Consistent marginals for the spin-3/2 XXZ chain with single-ion anisotropy

Each site n ∈ ℤ has a spin Sₙ of length 3/2 (ħ = 1), and

H = Σₙ [SˣₙSˣₙ₊₁ + SʸₙSʸₙ₊₁ + 2 SᶻₙSᶻₙ₊₁ + (Sᶻₙ)²].

Bound the ground-state energy per site, e, by requiring a cluster's density matrix to look translation invariant.

Gaps and percentages come from the printed, rounded numbers.

On S₁S₂S₃, sharing each term equally among its copies gives

K = (1/2) (Sˣ₁Sˣ₂ + Sʸ₁Sʸ₂ + Sˣ₂Sˣ₃ + Sʸ₂Sʸ₃) + Sᶻ₁Sᶻ₂ + Sᶻ₂Sᶻ₃ + (1/3) [(Sᶻ₁)² + (Sᶻ₂)² + (Sᶻ₃)²],

whose translates add up to H. The lowest sectors of K begin at −2.782 for total Sᶻ = ±½ (12 states), −2.8229 for ±3/2 (10) and −0.662 for ±5/2 (6). So e ≥ −2.8229 (bounds are verified and rounded outwards). Averaged over translations, the true state has the same reduced density matrix (marginal) on S₁S₂ and S₂S₃, and minimizing ⟨K⟩ under that condition raises the bound to −2.8088. To see what matters, each row below requires one more operator to have the same mean on all its copies in the cluster. Each was picked for its gain and simplicity, from up to 13 tried at that step.

operator | copies' means in the previous optimal density matrix | e ≥ | part of the full gain so far
(Sᶻₙ)² | 1.94, 1.72, 1.94 | −2.8089 | 99%

The multipliers of these conditions add terms that cancel between translates. Rounded, they give the certificate

K′ = 0.5 (Sˣ₁Sˣ₂ + Sʸ₁Sʸ₂) + 0.5 (Sˣ₂Sˣ₃ + Sʸ₂Sʸ₃) + Sᶻ₁Sᶻ₂ + Sᶻ₂Sᶻ₃ + 0.365 (Sᶻ₁)² + 0.27 (Sᶻ₂)² + 0.365 (Sᶻ₃)².

The lowest sectors of K′ begin at −2.807 for total Sᶻ = ±½, −2.80962 for ±3/2 and −0.563 for ±5/2. So e ≥ −2.8097. The last row's −2.8089 uses the multipliers before rounding, and the full −2.8088 uses all the conditions, in separate certificates.

Matrix-product states of bond dimension χ give e ≤ −2.637 (χ = 2), −2.667 (χ = 4) and −2.673 (χ = 8 to 32). The best product state found has −2.250, so the correlation energy is about 0.423. The table's three lower bounds impose no condition, equal means for the terms of H, and equal marginals. The gap from the third to −2.673 is given relative to the correlation energy.

cluster | states | no condition | terms of H | marginals | gap | time
S₁S₂ | 16 | −3.75 | −3.75 | −3.75 | 255% | 0.4 s
S₁S₂S₃ | 64 | −2.8229 | −2.8089 | −2.8088 | 32% | 0.1 s
S₁…S₄ | 256 | −2.882 | −2.807 | −2.807 | 32% | 0.2 s

Hence −2.807 ≤ e ≤ −2.673. The lower bound comes from the marginals on S₁…S₄, by a separate certificate that is not printed. On S₁…S₄, operators outside H add nothing to the digits of −2.807.

uncertified mean | optimum on 3 spins | on 4 | trial state
SˣₙSˣₙ₊₁ + SʸₙSʸₙ₊₁ | −1.558 | −1.585 | −0.988
SᶻₙSᶻₙ₊₁ | −1.397 | −1.370 | −1.781
(Sᶻₙ)² | 1.542 | 1.519 | 1.877

The optimum has entropy 1.91 bits on S₁S₂S₃ but 2.22 on S₁S₂, a drop that no translation-invariant state can have. On S₁…S₄ the drop is 1.9 bits.

With coefficient g on O = (Sᶻₙ)², equal marginals within S₁…S₄ and freshly optimized trial states with χ ≤ 16 give:

g | e ≥ | e ≤ | product state | gap | ⟨O⟩ at the optimum | in the trial state
0.25 | −4.222 | −4.200 | −3.938 | 8.4% | 2.080 | 2.122
0.5 | −3.711 | −3.674 | −3.375 | 12% | 1.998 | 2.081
1 | −2.807 | −2.673 | −2.250 | 32% | 1.519 | 1.878
1.5 | −2.242 | −2.041 | −1.347 | 29% | 0.811 | 0.716
2 | −1.911 | −1.734 | −1.116 | 29% | 0.559 | 0.541